Linear HeHHe⁴⁺ along a magnetic field of 2.4e8 T

Nuclei of charges 2, 1 and 2 are fixed on the z axis at −1, 0 and 1, at distances r₁, r₂ and r₃ from the electron. In atomic units the nonrelativistic electron has H = ½(p + A)² − 500 − 2/r₁ − 1/r₂ − 2/r₃, with A = 500(−y, x, 0), so B = 1000, and the lowest Landau level is at 0. In the 3D continuum, enclose E, the lowest level with L_z = −3.

Bounds, including those on constants and percentages, are rounded outwards (lower ones down, upper ones up), as are the least and greatest depths. Gaps and percentages come from the printed numbers.

A share 0.028 of p²/2 holds the united charge's level n = 4 at −0.78125/0.028, and lowers the Landau level by 2000(1 − √0.972) ≈ 28.2, so E ≥ −56.2.

The Landau level n costs 1000n. Let Vₙ(z) be the attraction's element between levels 0 and n. A unit charge at the origin has V₀ = √500·[(15 − 18ζ² + 12ζ⁴ − 8ζ⁶)g + 30ζ − 16ζ³ + 8ζ⁵]/48, with ζ = √500·|z| and g = √π exp(ζ²) erfc ζ. That peaks at (5/16)√(500π) ≤ 12.39, where (Vₙ/V₀)² = 1/16, 9/640 and 5/1024 for n = 1, 2, 3, and falls as 1/|z| − 0.004/|z|³. On n ≥ 1, a computed matrix norm gives 1/r ≤ 0.43n√B, so the attraction uses at most 5·0.43/√1000 ≤ 0.068 of those levels' cost. Completing the square on them puts E between the lowest levels of the 1D wells V₀ (of all the nuclei) and
  W = V₀ + Y/0.932,  Y = Σ Vₙχₙ over all n ≥ 1.
Freezing z gives χₙ = Vₙ/(1000n), and Schur's test allows the smoothed χₙ = (1000n + ½p_z²)⁻¹Vₙ. The table's Y is summed from unrounded Vₙ.
z | axial attraction | V₀ | V₁ | V₂ | frozen Y | smoothed Y
0 | ∞ | 16.4 | 3.10 | 1.5 | 0.011 | 0.0095
0.5 | 7.33 | 7.24 | 0.0465 | 8.1e-4 | 2.2e-6 | 2.2e-6
1 | ∞ | 26.8 | 6.20 | 2.9 | 0.044 | 0.038
1.0225 | 90.9 | 25.6 | 5.40 | 2.3 | 0.033 | 0.030
1.045 | 46.4 | 23.1 | 3.94 | 1.4 | 0.017 | 0.017
1.09 | 24.1 | 18.0 | 1.83 | 0.42 | 0.0034 | 0.0039
1.18 | 12.9 | 11.7 | 0.469 | 0.048 | 2.2e-4 | 2.5e-4
1.45 | 5.95 | 5.86 | 0.0418 | 8.9e-4 | 1.7e-6 | 1.8e-6
2.8 | 1.99 | 1.99 | 8.46e-4 | 1.1e-6 | 7.2e-10 | 7.2e-10

The nodes of u″ = −q²u, q² = 2(depth + ε), count the levels below ε. Take ε = −16.1 with the frozen W's greatest depth in each step, and ε = −10.5 with V₀'s least. Start from u′(0) = 0, by symmetry, and carry q and u′/u unrounded.
z | greatest | q | final u′/u | least | q | final u′/u
0 to 0.6 | 16.4 | 0.775 | −0.388 | 7.13 | 2.60i | 2.38
0.6 to 0.78 | 10.9 | 3.22i | 1.39 | 7.77 | 2.34i | 2.35
0.78 to 0.87 | 15.1 | 1.41i | 1.39 | 10.8 | 0.775 | 1.90
0.87 to 0.92 | 19.3 | 2.53 | 1.00 | 14.9 | 2.97 | 1.33
0.92 to 0.96 | 23.9 | 3.95 | 0.357 | 19.2 | 4.17 | 0.593
0.96 to 1.01 | 26.9 | 4.65 | −0.730 | 23.8 | 5.16 | −0.745
1.01 to 1.06 | 26.6 | 4.58 | −1.87 | 21.2 | 4.63 | −1.91
1.06 to 1.1 | 21.3 | 3.22 | −2.47 | 16.9 | 3.58 | −2.62
1.1 to 1.16 | 17.1 | 1.41 | −3.05 | 12.7 | 2.10 | −3.43
1.16 to 1.27 | 12.8 | 2.57i | −3.47 | 8.7 | 1.90i | −4.85
Beyond 1.27 the depths 8.73 and 0 add a node if u′/u < −3.84 and −4.58. With 0 and 1 nodes in z > 0, −16.1 ≤ E ≤ −10.5.

With fine steps, and χ₁ to χ_N smoothed and used in the trial f(z)(|0⟩ + Σχₙ|n⟩):
N | lower | upper | gap/binding | seconds
0 | −12.9010 | −12.8918 | 0.071% | 0.7
1 | −12.9006 | −12.8984 | 0.017% | 0.7
3 | −12.9005 | −12.8991 | 0.011% | 0.7
10 | −12.9005 | −12.8991 | 0.011% | 0.8
40 | −12.9005 | −12.8991 | 0.011% | 0.8
Relative gaps use the electron's binding energy at the best upper bound, 12.8991, or about 351 eV. The adiabatic approximation, which keeps V₀ alone, has its level between −12.8924 and −12.8918. So the fine steps account for a gap of at most 0.0047%, and that approximation misses between 0.051% and 0.068% of the binding. The binding energy is overstated 4.4 times by the shared kinetic energy.

The adiabatic state has ⟨V₀⟩ ≈ 15.7 and √⟨z²⟩ ≈ 0.990 (uncertified), and rms distance from the axis √(8/1000) ≈ 0.0894.

At spacing R the nuclei repel with 6/R:
R | E from | to | total from | to
0.25 | −23.261 | −23.258 | 0.739 | 0.742
0.5 | −16.756 | −16.754 | −4.756 | −4.754
0.75 | −14.005 | −14.003 | −6.005 | −6.003
1 | −12.901 | −12.899 | −6.901 | −6.899
1.5 | −12.111 | −12.108 | −8.111 | −8.108
2 | −11.764 | −11.762 | −8.764 | −8.762
4 | −11.257 | −11.255 | −9.757 | −9.755
These points don't bracket a minimum. A lone He⁺ with L_z = −3 has its lowest level between −10.756 and −10.754, below every total here.